Temple's bound by hand for the lowest S level of charges −1, −1, +5 with masses 5, 1, 20

Particles 1, 2 and 3 have charges −1, −1, +5 and masses 5, 1, 20, and move in continuous space. With ħ = 1,
H = p₁²/10 + p₂²/2 + p₃²/40 − 5/r₁ − 5/r₂ + 1/r₁₂,
where r₁ and r₂ are measured from particle 3 and p₃ = −p₁ − p₂.
The S sector has L = 0 and even parity. Its continuum starts at E∞ = −50, the 1s energy of the pair (1, 3), whose reduced mass is 4. Enclose its lowest level E₁ with a single exponential, relative to the binding energy B = E∞ − E₁.

Bounds are rounded outwards (lower ones down, upper ones up). Gaps and the final percentages come from the printed numbers.

Removing the recoil. Particle 3's kinetic energy and a share of particle 1's attraction form a hydrogenic problem, so p₃²/40 − 1/r₁ ≥ −20 × 1²/2. That leaves an atom with a fixed centre:
H ≥ H′ = p₁²/10 + p₂²/2 − 4/r₁ − 5/r₂ + 1/r₁₂ − 10

The next level. Removing the positive term 1/r₁₂ lowers the first levels to −62.5 (1s1s), −53.125 (1s2s) and −51.388… (1s3s). On 1s1s and 1s2s, r₁₂ has the matrix D ≈ [0.3118, −0.1094; −0.1094, 1.203], and by Cauchy–Schwarz 1/r₁₂ is at least the operator that is D⁻¹ on them and 0 elsewhere (Bazley's projection). Adding D⁻¹ to their energies gives [−59.187, 0.301; 0.301, −52.266], with eigenvalues −59.200 and −52.253. 1s3s and the higher states stay put, so, rounding down, E₂ ≥ −52.26. With no level in between, (H − E₁)(H + 52.26) ≥ 0, which is Temple's E₁ ≥ ⟨H⟩ − σ²/(−52.26 − ⟨H⟩) for a state with ⟨H⟩ < −52.26 and variance σ².

An uncorrelated function. Take φ = exp(−20r₁ − 4.2r₂), with θᵢ the angle at particle i:
Hφ/φ = −59.261 − 0.59/r₂ + 1/r₁₂ − 4.2 cos θ₃.
Here ⟨1/r₂⟩ = 4.2, ⟨1/r₁₂⟩ ≈ 3.9689 and ⟨cos θ₃⟩ = 0, so ⟨H⟩ ≈ −59.2610 − 2.4780 + 3.9689 = −57.7701, which rounds up to −57.770. Also ⟨1/r₁₂²⟩ ≈ 29.193, ⟨1/r₂²⟩ = 35.28, ⟨1/(r₂r₁₂)⟩ ≈ 26.627, ⟨cos² θ₃⟩ = 1/3 and ⟨cos θ₃/r₁₂⟩ ≈ 0.49787. The covariances of 1/r₂, 1/r₁₂ and cos θ₃ are
[17.64, 9.958, 0; 9.958, 13.44, 0.4979; 0, 0.4979, 0.3333].
Weighted by the coefficients in Hφ/φ, the diagonal gives 6.14 + 13.44 + 5.88 and the cross terms −15.93, so σ² ≈ 9.53. Subtracting 9.53/5.51 gives −59.500 ≤ E₁ ≤ −57.770.

A correlated function. Take φ = exp(−20r₁ − 4.2r₂ + 0.1r₁₂):
Hφ/φ = −59.267 − 0.59/r₂ + 0.88/r₁₂ + 0.4 cos θ₁ + 0.42 cos θ₂ − 4.2 cos θ₃.
Here ⟨1/r₂⟩ ≈ 4.1053, ⟨1/r₁₂⟩ ≈ 3.8774, ⟨cos θ₁⟩ ≈ 0.19887, ⟨cos θ₂⟩ ≈ 0.94701 and ⟨cos θ₃⟩ ≈ −0.0047350, so ⟨H⟩ ≈ −59.2670 − 2.4221 + 3.4121 + 0.0795 + 0.3977 + 0.0199 = −57.7799, which rounds up to −57.779. The covariances of 1/r₂, 1/r₁₂, cos θ₁, cos θ₂ and cos θ₃ are
[16.916, 9.6022, 0.48011, −0.31430, 0.0015715; 9.6022, 12.824, −0.055257, −0.26313, 0.48011; 0.48011, −0.055257, 0.32266, −0.013157, −0.30272; −0.31430, −0.26313, −0.013157, 0.020262, −0.015715; 0.0015715, 0.48011, −0.30272, −0.015715, 0.33313].
Weighted by the coefficients in Hφ/φ, the diagonal gives 5.888 + 9.931 + 0.052 + 0.004 + 5.876 and the cross terms −12.748, so σ² ≈ 9.003. Subtracting 9.003/5.519 gives −59.411 ≤ E₁ ≤ −57.779.

For scale, a separate calculation with 111 Hylleraas terms gives −57.84981 ≤ E₁ ≤ −57.84936, whose upper end gives B ≈ 7.85. These are several choices of exp(−αr₁ − βr₂ + γr₁₂), some tuned on a coarse grid:
choice | α, β, γ | E₁ ≤ | σ² | E₁ ≥ | gap/B
hydrogenic | 20, 4.7619…, 0 | −57.461 | 18.4 | −60.999 | 0.45
tuned for ⟨H⟩ at γ = 0 | 20, 4, 0 | −57.803 | 9.44 | −59.507 | 0.22
tuned for Temple at γ = 0 | 20, 4.2, 0 | −57.770 | 9.53 | −59.500 | 0.22
tuned for ⟨H⟩ | 19.8, 3.6, −0.35 | −57.8179 | 15.691 | −60.642 | 0.36
tuned for Temple | 20, 4.2, 0.1 | −57.779 | 9.003 | −59.411 | 0.21
exact cusps | 20, 4.7619…, 5/6 | −57.607 | 21.135 | −61.560 | 0.50

One more term, ψ = (1 + t f) exp(−20r₁ − 4.2r₂ + 0.1r₁₂), with t chosen for the lower bound:
f | t | E₁ ≤ | σ² | E₁ ≥ | gap/B
r₁₂² | −0.39 | −57.6953 | 7.983 | −59.165 | 0.19
r₁r₂ cos θ₃ | 1.4 | −57.825 | 5.104 | −58.743 | 0.12
r₂² | 1.5 | −57.484 | 8.036 | −59.023 | 0.20
The table leaves out f = r₁₂, (r₁ − r₂)², r₁r₂, r₁, r₂ and (r₁₂ − r₂), each of which removes under 3% of the lower bound's error. For f = r₁r₂ cos θ₃, in Lehmann's form, E₁ ≥ −52.26 + ‖(H + 52.26)ψ‖²/⟨ψ|H + 52.26|ψ⟩ ≈ −52.26 − (39.471 − 4.7108t + 1.6402t²)/(5.5198 + 0.067158t − 0.023634t²), which at t = 1.4 is at least −58.743.

Measured from −57.84936, that function's upper bound is 0.31% of B higher and its lower bound 11% lower, against 59% without repulsion. Bazley's small matrix itself gives E₁ ≥ −59.21, which is 17% lower.